Anticommutation bounds for the XY model on a square trapezohedron

With Pauli matrices X, Y, Z on 10 sites, H is the sum of
2XᵢXⱼ − YᵢYⱼ on i–j = 1–2, 1–8, 1–9, 2–3, 2–10, 3–4, 3–9, 4–5, 4–10, 5–6, 5–9, 6–7, 6–10, 7–8, 7–9, 8–10
Bound its lowest eigenvalue E₀.

Bounds, including those on the stars' eigenvalues, are rounded outwards (lower ones down, upper ones up). Percentages come from the printed bounds.

The 32 terms alone give E₀ ≥ −16×2 − 16×1 = −48. If strings P anticommute in pairs, (Σ cP)² = Σ c². Split H into such groups, and add up their minima:
  2X₁X₂ − Y₂Y₃ ≥ −√5
  −Y₁Y₂ + 2X₁X₈ ≥ −√5
  −Y₁Y₈ + 2X₁X₉ ≥ −√5
  −Y₁Y₉ + 2X₇X₉ ≥ −√5
  2X₂X₃ − Y₂Y₁₀ ≥ −√5
  2X₂X₁₀ − Y₄Y₁₀ ≥ −√5
  2X₃X₄ − Y₃Y₉ ≥ −√5
  −Y₃Y₄ + 2X₄X₁₀ ≥ −√5
  2X₃X₉ − Y₅Y₉ ≥ −√5
  2X₄X₅ − Y₅Y₆ ≥ −√5
  −Y₄Y₅ + 2X₅X₆ ≥ −√5
  2X₅X₉ − Y₇Y₉ ≥ −√5
  2X₆X₇ − Y₇Y₈ ≥ −√5
  −Y₆Y₇ + 2X₇X₈ ≥ −√5
  2X₆X₁₀ − Y₈Y₁₀ ≥ −√5
  −Y₆Y₁₀ + 2X₈X₁₀ ≥ −√5
So E₀ ≥ −16×√5 ≥ −35.778.

Or split H into stars, each with half of each of one site's bonds. Their lowest eigenvalues are at least −3.233 for {1…8} and −4.175 for {9,10}, so E₀ ≥ −34.214.

From above, take a stabilizer state with X₁X₂ = X₁X₈ = X₁X₉ = X₂X₃ = X₂X₁₀ = X₃X₄ = X₄X₅ = X₅X₆ = X₆X₇ = −1. Then X₃X₉ = X₁X₂·X₁X₉·X₂X₃ = −1, X₄X₁₀ = X₂X₃·X₂X₁₀·X₃X₄ = −1, X₅X₉ = X₁X₂·X₁X₉·X₂X₃·X₃X₄·X₄X₅ = −1, X₆X₁₀ = X₂X₃·X₂X₁₀·X₃X₄·X₄X₅·X₅X₆ = −1, X₇X₈ = X₁X₂·X₁X₈·X₂X₃·X₃X₄·X₄X₅·X₅X₆·X₆X₇ = −1, X₇X₉ = X₁X₂·X₁X₉·X₂X₃·X₃X₄·X₄X₅·X₅X₆·X₆X₇ = −1 and X₈X₁₀ = X₁X₂·X₁X₈·X₂X₁₀ = −1. The other 16 terms average 0, as each anticommutes with one of these (Y₁Y₂ with X₁X₈, Y₁Y₈ with X₁X₂, Y₁Y₉ with X₁X₂, Y₂Y₃ with X₁X₂, Y₂Y₁₀ with X₁X₂, Y₃Y₄ with X₂X₃, Y₃Y₉ with X₁X₉, Y₄Y₅ with X₃X₄, …). So E₀ ≤ −16×2 = −32.

Diagonalization certifies −32.95632 ≤ E₀ ≤ −32.95631. Relative to that upper bound, the groups are 8.6% off, the stars 3.8% and the stabilizer state 2.9%. A moment bound minimizes ⟨H⟩ requiring only ⟨O†O⟩ ≥ 0, for O in the span of 1 and:
  the 30 single Paulis (21 moments after symmetry): no gain over −48
  the 32 terms, knowing only which anticommute (Lovász): E₀ ≥ −35.778, 8.6% off
  the terms, with their true products (39 moments): E₀ ≥ −35.778, 8.6% off
  + all strings on a site or bond (150 moments, 0.2 s): E₀ ≥ −33.239, 0.86% off
  + products of touching terms (313 moments, 0.9 s): E₀ ≥ −32.975, 0.057% off
  + products of any two terms (809 moments, 45 s): E₀ ≥ −32.9564, <0.001% off

Uncertified means of each type of term:
term | Lovász | last relaxation | a ground state
XX | −0.894 | −0.966 | −0.966
YY | 0.447 | 0.129 | 0.129